Which occupied and virtual blocks of T1 and T2 matter: 8 electrons in 7 orbitals of the molecule O=C=C=S

The molecule C₂OS (SMILES O=C=C=S, with its heavy atoms numbered from the left). It lies along z. Bond lengths in Å: C2–C3 1.27; C3–S 1.59. We keep 8 electrons in 7 localized RHF/6-31G orbitals, and freeze the other 28. Filled in the mean field: 1 = σ(C2–C3), 2 = πx(C2–C3), 3 = πy(C3–S), 4 = px(S). Empty: 5 = πy*(C3–S), 6 = πx*(C2–C3), 7 = σ*(C2–C3).

H = Σ h_pq E_pq + ½ Σ (pq|rs)(E_pq E_rs − δ_qr E_ps), where E_pq = a_p†a_q + b_p†b_q, and a and b annihilate up and down electrons. Our bounds are for this finite model, defined by these rounded integrals, with h_pq = h_qp, (pq|rs) = (qp|rs) = (rs|pq) and all others zero. Repulsion integrals under 4 were replaced by their mean field. All energies are in millihartree.
h11 = −3996, h22 = −3139, h33 = −2895, h44 = −2501, h55 = −2800, h66 = −2596, h77 = −2551, h17 = 149, h24 = −113, h26 = 232, h35 = −367, h46 = 104
(11|11) = 757, (11|22) = 543, (11|33) = 355, (11|44) = 229, (11|55) = 409, (11|66) = 511, (11|77) = 719, (22|22) = 492, (22|33) = 335, (22|44) = 244, (22|55) = 373, (22|66) = 464, (22|77) = 545, (33|33) = 393, (33|44) = 349, (33|55) = 407, (33|66) = 311, (33|77) = 366, (44|44) = 463, (44|55) = 343, (44|66) = 237, (44|77) = 240, (55|55) = 449, (55|66) = 345, (55|77) = 428, (66|66) = 485, (66|77) = 532, (77|77) = 737
(12|12) = 77, (13|13) = 27, (15|15) = 31, (16|16) = 29, (17|17) = 145, (23|23) = 10, (24|24) = 8, (25|25) = 12, (26|26) = 128, (27|27) = 34, (34|34) = 15, (35|35) = 125, (36|36) = 6, (37|37) = 14, (45|45) = 12, (46|46) = 22, (56|56) = 9, (57|57) = 29, (67|67) = 45
(11|17) = 9, (11|24) = −12, (11|26) = 8, (11|35) = 143, (11|46) = −55, (22|17) = −15, (22|26) = −22, (22|35) = 110, (22|46) = −46, (33|17) = −49, (33|24) = 16, (33|26) = −63, (33|35) = 19, (33|46) = 8, (44|17) = −25, (44|24) = 17, (44|26) = −47, (44|35) = −67, (44|46) = 50, (55|17) = −76, (55|24) = 17, (55|26) = −82, (55|35) = 55, (66|17) = 22, (66|24) = −9, (66|26) = 24, (66|35) = 90, (66|46) = −49, (77|24) = −8, (77|35) = 146, (77|46) = −56
(12|14) = −6, (12|16) = 6, (12|27) = −7, (12|47) = −7, (12|67) = 54, (13|15) = 27, (13|37) = −12, (13|57) = −24, (14|16) = −5, (14|27) = −4, (14|67) = −5, (15|37) = −18, (15|57) = −28, (16|27) = 29, (16|67) = 7, (17|24) = −20, (17|26) = 105, (17|35) = −40, (17|46) = −11, (23|25) = 10, (23|36) = −5, (23|56) = −8, (24|26) = −27, (24|46) = 4, (25|36) = −7, (25|56) = −9, (26|35) = −31, (26|46) = −14, (34|45) = −12, (34|56) = −5, (35|46) = −34, (36|56) = 5, (37|57) = 18, (47|67) = −6

We want the energy E of the lowest singlet to within 1.5, using only some blocks of the three-index conditions. A block takes each factor from one class of the mean field's orbitals: occupied (o), {1,2,3,4}; virtual (v), {5,6,7}. The variational 2-RDM (two-electron reduced density matrix) lower bound, or bootstrap, is a semidefinite program. Its unknowns are the one- and two-body moments (expectation values), and it minimizes ⟨H⟩ under conditions that the true state meets. The moments that it finds, the minimizer, need not be those of any state. They can be taken real, and averaged over spin rotations and the changes of orbitals' signs that leave H unchanged. We start with the sum rules ⟨N⟩ = 8, ⟨E_pq N⟩ = 8⟨E_pq⟩ and ⟨S²⟩ = 0, and with ⟨O†O⟩ ≥ 0 for every O that removes two electrons (the P condition), adds two (Q) or moves one (G). At each step we try further conditions, shortlist them, and from that list keep the cheapest that meets the target, or else the cheapest that gains at least three quarters as much as the best. A new block can be a matrix of its own, or share one with other blocks, which adds the entries between them. If it joins the last matrix that we kept, we count only the rise in cost.

For orbital 1, say, α1 = a1†a1, β1 = b1†b1, α1′ = 1 − α1, n1 = E11, m1 = 2 − n1, S1 is its spin, and z1 and d1 project on zero and double occupation. A configuration lists the number of electrons in each orbital. The upper bound comes from a truncated configuration-interaction (CI) trial state, here multireference CISD (up to two electrons moved from 2222000 or 2202200), at −15084.10. Its main configurations, with their weights rounded down, are 2222000 92.8%, 2202200 3.6%, 2022020 1.5%, 1122011 0.53%, 2211110 0.36%, 2112110 0.20%. We build several such states with the help of full CI, which is affordable here, and pick one with a small error. Full CI also guides the search, by showing how much is left to gain. Numbers are computed in floating point unless they are called proved. Proved bounds are rounded outwards. Unproved energies and gains can be off by 1 in their last digit, as we round them so that they add up. Working uses the printed numbers, an expectation value given without working uses the unrounded moments, and a 0 may be a small number rounded.

Step 1. P, Q and G give −15090.99, which leaves a gap of 6.89. We show a few of the moments, rounded, in units of 10⁻⁴. We mostly pick ones that differ a lot from the trial state's, or that a test below depends on.
moment | meaning | trial state | minimizer
m1m3 | holes in σ(C2–C3) times holes in πy(C3–S) | 19 | 125
m1n5 | holes in σ(C2–C3) times electrons in πy*(C3–S) | 24 | 177
m1n7 | holes in σ(C2–C3) times electrons in σ*(C2–C3) | 141 | 204
n5n6 | electrons in πy*(C3–S) times electrons in πx*(C2–C3) | 98 | 341
n6n7 | electrons in πx*(C2–C3) times electrons in σ*(C2–C3) | 58 | 116
E71² | a pair from σ(C2–C3) to σ*(C2–C3) | −838 | −986
E71E62 | electrons from σ(C2–C3) to σ*(C2–C3) and from πx(C2–C3) to πx*(C2–C3) | −1311 | −1530
Against the trial state, the minimizer changes the terms of H that move no electrons by +10.3. Among the others, it saves most on moving two electrons from σ(C2–C3) and πx(C2–C3) to πx*(C2–C3) and σ*(C2–C3) (−5.2), then a pair from σ(C2–C3) to σ*(C2–C3) (−2.1), then two electrons from πy(C3–S) and px(S) to πy*(C3–S) and πx*(C2–C3) (−1.7).
With K = n5 + n6 + n7 electrons excited, ⟨K(K − 1)⟩/⟨K⟩ would be 1 for double excitations alone. It is 1.06 in the trial state and 1.47 in the minimizer, whose excitations come in larger bunches.

To find the numbered tests, we scan thousands of simple three-index inequalities at the minimizer, and pick a few that it breaks, favouring short ones with a large estimated gain.

Erdahl's T2 condition is ⟨O†O + OO†⟩ ≥ 0 for any sum O of products of a creator followed by two annihilators. The three-body terms cancel.
(1) This tests the amplitude for moving a pair from σ(C2–C3) to πy(C3–S) with the T2 operators u = a3†a1a7, v = b1†b3a7 and w = b5†a7b7, writing (u,v) for ⟨u†v + vu†⟩.
(u,u) = ⟨α1α3′α7 + α1′α3α7′⟩ = ⟨½ m1 − ¼ m1m3 − ¼ m1n7 + ¼ m3n7 − ⅓ S1·S3 + ⅓ S1·S7 − ⅓ S3·S7⟩ = ½(137) − ¼(125) − ¼(204) + ¼(58) − ⅓(−4) + ⅓(−38) − ⅓(0) ≈ −10.6, which is already impossible
(v,v) = ⟨β1′β3α7 + β1β3′α7′⟩ = ⟨½ m3 − ¼ m1m3 + ¼ m1n7 − ¼ m3n7 − ⅓ S1·S3 + ⅓ S1·S7 − ⅓ S3·S7⟩ = ½(882) − ¼(125) + ¼(204) − ¼(58) − ⅓(−4) + ⅓(−38) − ⅓(0) ≈ 435
(w,w) = ⟨β5′α7β7 + β5α7′β7′⟩ = ⟨½ n5 + d7 − ½ n5n7⟩ = ½(933) + 33 − ½(96) = 451.5
(u,v) = ⟨a3†b3†b1a1⟩ = ⟨½ E31²⟩ = ½(117) = 58.5
(u,w) = ⟨−a3†b7†b5a1⟩ = ⟨−⅓ E31E75 − ⅙ E71E35⟩ = −⅓(235) − ⅙(−133) ≈ −56
(v,w) = ⟨−b1†b7†b5b3⟩ = ⟨−⅙ E13E75 + ⅙ E73E15⟩ = −⅙(34) + ⅙(24) ≈ −1.7
For O = 7u − v + w, (O,O) = 49(−10.6) + 435 + 451.5 − 14(58.5) + 14(−56) − 2(−1.7) = −1232.5, which is impossible. The trial state gives 546.

(2) This tests the amplitude for moving a pair from πx*(C2–C3) to σ*(C2–C3) with the T2 operators u = E61a7, v = E71a6 and w = E76a1.
(u,u) = ⟨n7 + ½ m1n6 − ½ m1n7 − ½ n6n7 − 2 S1·S6⟩ = 132 + ½(131) − ½(204) − ½(116) − 2(27) = −16.5, which is already impossible
(v,v) = ⟨n6 − ½ m1n6 + ½ m1n7 − ½ n6n7 − 2 S1·S7⟩ = 585 − ½(131) + ½(204) − ½(116) − 2(−38) = 639.5
(w,w) = ⟨n6 − ½ m1n6 + ½ m1n7 − ½ n6n7 − 2 S6·S7⟩ = 585 − ½(131) + ½(204) − ½(116) − 2(−47) = 657.5
(u,v) = ⟨−½ E76²⟩ = −½(80) = −40
(u,w) = ⟨−½ E76²⟩ = −½(80) = −40
(v,w) = ⟨−½ n6 + ¼ m1n6 − ¼ m1n7 + ¼ n6n7 − S1·S6 + S1·S7 + S6·S7⟩ = −½(585) + ¼(131) − ¼(204) + ¼(116) − 27 + (−38) + (−47) ≈ −394
For O = 7u + v + w, (O,O) = 49(−16.5) + 639.5 + 657.5 + 14(−40) + 14(−40) + 2(−394) = −1419.5, which is impossible. The trial state gives 437.

T1 is like T2, but for products of three annihilators.
A condition's cost is its number of Lagrange multipliers: one for an equation or inequality, and r(r + 1)/2 for each spin block with r rows, which makes 3724 for P, Q and G. Its least eigenvalue is that of its matrix at the current minimizer, in the moments' units, with a row for each distinct product of operators. Its gain is the rise in the bound when we add it and solve again.
condition | cost | least eigenvalue | gain
T1 on ooo | 220 | 9285 | 0.00
T1 on oov | 1347 | −44 | 1.15
T1 on ovv | 744 | −36 | 0.91
T1 on vvv | 37 | 9291 | 0.00
T2 on o†oo | 2380 | −1.2 | 0.00
T2 on o†ov | 5832 | −33 | 1.84
T2 on o†vv | 744 | 9273 | 0.00
T2 on v†oo | 1347 | 9260 | 0.00
T2 on v†ov | 3294 | −34 | 0.83
T2 on v†vv | 423 | 1.1 | 0.00
We keep T2 on o†ov, and the gap falls to 5.05.

Step 2.
moment | meaning | trial state | minimizer
d7 | σ*(C2–C3) doubly occupied | 20 | 33
n6 | electrons in πx*(C2–C3) | 494 | 580
m1n7 | holes in σ(C2–C3) times electrons in σ*(C2–C3) | 141 | 187
m2n5 | holes in πx(C2–C3) times electrons in πy*(C3–S) | 61 | 176
E71E62 | electrons from σ(C2–C3) to σ*(C2–C3) and from πx(C2–C3) to πx*(C2–C3) | −1311 | −1478
⟨K(K − 1)⟩/⟨K⟩ is 1.29, against 1.06 in the trial state.

(3) This tests the amplitude for moving a pair from σ(C2–C3) to πy(C3–S) with the T1 operators u = a1b1a7 and v = a3b3a7.
(u,u) = ⟨α1β1α7 + α1′β1′α7′⟩ = ⟨½ n7 + z1 − ½ m1n7⟩ = ½(122) + 28 − ½(187) = −4.5, which is already impossible
(v,v) = ⟨α3β3α7 + α3′β3′α7′⟩ = ⟨½ n7 + z3 − ½ m3n7⟩ = ½(122) + 383 − ½(61) = 413.5
(u,v) = ⟨a3†b3†b1a1⟩ = ⟨½ E31²⟩ = ½(73) = 36.5
For O = 13u − v, (O,O) = 169(−4.5) + 413.5 − 26(36.5) = −1296, which is impossible. The trial state gives 627.

(4) This tests the spins and occupations of σ(C2–C3), πx*(C2–C3) and σ*(C2–C3) with the T2 operators u = b7†a6a7 and v = b1†a1a6.
(u,u) = ⟨α6α7β7′ + α6′α7′β7⟩ = ⟨½ n7 − d7 + ⅔ S6·S7⟩ = ½(122) − 33 + ⅔(−43) ≈ −0.7, which is already impossible
(v,v) = ⟨α1β1′α6 + α1′β1α6′⟩ = ⟨½ m1 − z1 + ⅔ S1·S6⟩ = ½(133) − 28 + ⅔(19) ≈ 51
(u,v) = ⟨a1†b7†b1a7⟩ = ⟨−⅔ S1·S7⟩ = −⅔(−37) ≈ 24.7
For O = 2u − v, (O,O) = 4(−0.7) + 51 − 4(24.7) ≈ −51, which is impossible. The trial state gives 22.5.

From here on we list a block on its own only if its least eigenvalue is negative, and among the six lowest for single blocks. We try only a few shared matrices: up to five that add a block to the last matrix that we kept and, from step 3, up to two that pair new blocks of the other type, T1 or T2. Where there are more to choose from, we compare their least eigenvalues, and favour low ones. We solve with 14 conditions, and list 9.
condition | cost | least eigenvalue | gain
T1 on oov | 1347 | −13 | 0.74
T1 on ovv | 744 | −11 | 0.11
T2 on v†ov | 3294 | −17 | 0.58
T2 on v†vv | 423 | −1.1 | 0.00
T2 on o†ov and o†oo in one matrix | 9676 | −8.9 | 0.16
T2 on o†ov and o†vv in one matrix | 4776 | −1.2 | 0.05
T2 on o†ov and v†oo in one matrix | 6819 | −12 | 0.52
T2 on o†ov and v†ov in one matrix | 11934 | −27 | 0.96
T2 on o†ov and v†vv in one matrix | 3447 | −24 | 1.54
The last addition has cut the gain of T1 on ovv from 0.91 to 0.11. We keep T2 on o†ov and v†vv in one matrix, and the gap falls to 3.51.

Step 3. The unit is now 10⁻⁵.
moment | meaning | trial state | minimizer
m4 | holes in px(S) | 689 | 1221
m1n7 | holes in σ(C2–C3) times electrons in σ*(C2–C3) | 1410 | 1666
m2n5 | holes in πx(C2–C3) times electrons in πy*(C3–S) | 610 | 1664
n5n7 | electrons in πy*(C3–S) times electrons in σ*(C2–C3) | 189 | 719
E71E62 | electrons from σ(C2–C3) to σ*(C2–C3) and from πx(C2–C3) to πx*(C2–C3) | −13112 | −13825
⟨K(K − 1)⟩/⟨K⟩ is 1.24, against 1.06 in the trial state.

(5) This tests the amplitude for moving an electron from πy(C3–S) to πy*(C3–S) with the T2 operators u = b5†a1a7, v = b3†a1a7 and w = b7†a5a7.
(u,u) = ⟨α1β5′α7 + α1′β5α7′⟩ = ⟨½ n7 + ¼ m1n5 − ¼ m1n7 − ¼ n5n7 + ⅓ S1·S5 + ⅓ S1·S7 + ⅓ S5·S7⟩ = 69
(v,v) = ⟨α1β3′α7 + α1′β3α7′⟩ = ⟨½ m1 − ¼ m1m3 − ¼ m1n7 + ¼ m3n7 + ⅓ S1·S3 + ⅓ S1·S7 + ⅓ S3·S7⟩ = 76
(w,w) = ⟨α5α7β7′ + α5′α7′β7⟩ = ⟨½ n7 − d7 + ⅔ S5·S7⟩ = 316
(u,v) = ⟨b5†b3α1′ − b5†b3α7⟩ = ⟨⅓ E53m1 − ⅓ E53n7 − ⅙ E51E13 − ⅙ E73E57⟩ = 80
(u,w) = ⟨−a5†b5†b7a1⟩ = ⟨−½ E51E57⟩ = −134
(v,w) = ⟨−a1†b7†b3a5⟩ = ⟨−⅙ E13E75 − ⅓ E73E15⟩ = −7
For O = 3u − 2v + w, (O,O) = 9(69) + 4(76) + 316 − 12(80) + 6(−134) − 4(−7) = −495, which is impossible. The trial state gives 1240.

We solve with 14 conditions, and list 8.
condition | cost | least eigenvalue | gain
T1 on oov | 1347 | −16 | 0.02
T1 on ovv | 744 | −8.0 | 0.03
T2 on o†ov, v†vv and o†oo in one matrix | 11620 | −100 | 0.30
T2 on o†ov, v†vv and o†vv in one matrix | 5856 | −5.4 | 0.05
T2 on o†ov, v†vv and v†oo in one matrix | 8277 | −201 | 0.80
T2 on o†ov, v†vv and v†ov in one matrix | 14202 | −167 | 0.44
T1 on oov and ovv in one matrix | 4035 | −180 | 0.37
T1 on ooo and ovv in one matrix | 1732 | −179 | 0.28
We keep T2 on o†ov, v†vv and v†oo in one matrix, and the gap falls to 2.71.

Step 4. The unit is now 10⁻⁴.
moment | meaning | trial state | minimizer
m4 | holes in px(S) | 69 | 110
n6 | electrons in πx*(C2–C3) | 494 | 560
m1n7 | holes in σ(C2–C3) times electrons in σ*(C2–C3) | 141 | 160
E51E57 | electrons from σ(C2–C3) to πy*(C3–S) and from σ*(C2–C3) to πy*(C3–S) | 0 | 21
E71E62 | electrons from σ(C2–C3) to σ*(C2–C3) and from πx(C2–C3) to πx*(C2–C3) | −1311 | −1391
Against the trial state, the minimizer changes the terms of H that move no electrons by +6.91. Among the others, it saves most on moving two electrons from σ(C2–C3) and πx(C2–C3) to πx*(C2–C3) and σ*(C2–C3) (−1.69), then a pair from πx(C2–C3) to πx*(C2–C3) (−1.31), then an electron from πy(C3–S) to πy*(C3–S) (−1.27).

(6) This tests the amplitude for moving an electron from πy(C3–S) to πy*(C3–S) with the T2 operators u = b3†a1a7, v = b5†a1a7 and w = b7†a5a7.
(u,u) = ⟨α1β3′α7 + α1′β3α7′⟩ = ⟨½ m1 − ¼ m1m3 − ¼ m1n7 + ¼ m3n7 + ⅓ S1·S3 + ⅓ S1·S7 + ⅓ S3·S7⟩ = ½(122) − ¼(38) − ¼(160) + ¼(40) + ⅓(−8) + ⅓(−36) + ⅓(1) ≈ 7.2
(v,v) = ⟨α1β5′α7 + α1′β5α7′⟩ = ⟨½ n7 + ¼ m1n5 − ¼ m1n7 − ¼ n5n7 + ⅓ S1·S5 + ⅓ S1·S7 + ⅓ S5·S7⟩ = ½(122) + ¼(54) − ¼(160) − ¼(46) + ⅓(1) + ⅓(−36) + ⅓(−8) ≈ 8.7
(w,w) = ⟨α5α7β7′ + α5′α7′β7⟩ = ⟨½ n7 − d7 + ⅔ S5·S7⟩ = ½(122) − 23 + ⅔(−8) ≈ 33
(u,v) = ⟨b5†b3α1′ − b5†b3α7⟩ = ⟨⅓ E53m1 − ⅓ E53n7 − ⅙ E51E13 − ⅙ E73E57⟩ = ⅓(4) − ⅓(−5) − ⅙(−22) − ⅙(−14) = 9
(u,w) = ⟨−a1†b7†b3a5⟩ = ⟨−⅙ E13E75 − ⅓ E73E15⟩ = −⅙(12) − ⅓(−4) ≈ −0.7
(v,w) = ⟨−a5†b5†b7a1⟩ = ⟨−½ E51E57⟩ = −½(21) = −10.5
For O = 3u − 3v − w, (O,O) = 9(7.2) + 9(8.7) + 33 − 18(9) − 6(−0.7) + 6(−10.5) ≈ −45, which is impossible. The trial state gives 158.

We solve with 12 conditions, and list 6.
condition | cost | least eigenvalue | gain
T1 on ovv | 744 | −0.25 | 0.01
T2 on o†ov, v†vv, v†oo and o†oo in one matrix | 15124 | −4.6 | 0.35
T2 on o†ov, v†vv, v†oo and o†vv in one matrix | 7800 | −1.4 | 0.08
T2 on o†ov, v†vv, v†oo and v†ov in one matrix | 18306 | −14 | 0.49
T1 on oov and ovv in one matrix | 4035 | −12 | 0.19
T1 on ooo and ovv in one matrix | 1732 | −1.6 | 0.02
We keep T2 on o†ov, v†vv, v†oo and v†ov in one matrix, and the gap falls to 2.22.

Step 5.
moment | meaning | trial state | minimizer
m2 | holes in πx(C2–C3) | 433 | 481
m4 | holes in px(S) | 69 | 101
n6 | electrons in πx*(C2–C3) | 494 | 552
E62² | a pair from πx(C2–C3) to πx*(C2–C3) | −2518 | −2614
E71E62 | electrons from σ(C2–C3) to σ*(C2–C3) and from πx(C2–C3) to πx*(C2–C3) | −1311 | −1370

We solve with 10 conditions, and list 5.
condition | cost | least eigenvalue | gain
T1 on ovv | 744 | −0.16 | 0.00
T2 on o†ov, v†vv, v†oo, v†ov and o†oo in one matrix | 20596 | −6.4 | 0.74
T2 on o†ov, v†vv, v†oo, v†ov and o†vv in one matrix | 10824 | −2.9 | 0.17
T1 on ooo and ovv in one matrix | 1732 | −1.5 | 0.02
T1 on oov and ovv in one matrix | 4035 | −1.2 | 0.03
We keep T2 on o†ov, v†vv, v†oo, v†ov and o†oo in one matrix, and the gap falls to 1.48.

T2′ extends T2 by letting each of its two squares add its own single annihilators, on any of the same orbitals, to O.
These five additions cost 56458, and meet the target. For comparison, P, Q and G would leave 2.95 with all of T1 at a cost of 6958, or 1.22 with all of T2′ at a cost of 74781.

For the conditions that we kept, the Lagrange multipliers write H as a constant plus terms with nonnegative expectation values (a sum-of-squares certificate, too long to print). Rounding them and the trial state, checking in exact arithmetic and rounding the result outwards proves −15085.58 ≤ E ≤ −15084.10.
Evaluating the certificate in the trial state shows where the remaining gap is, rounded so as to add up: 0.01 in P, 0.12 in Q, 0.27 in G and 1.08 in T2 on o†ov, v†vv, v†oo, v†ov and o†oo in one matrix. Full CI gives −15085.15, so 1.05 of the gap is the trial state's own error.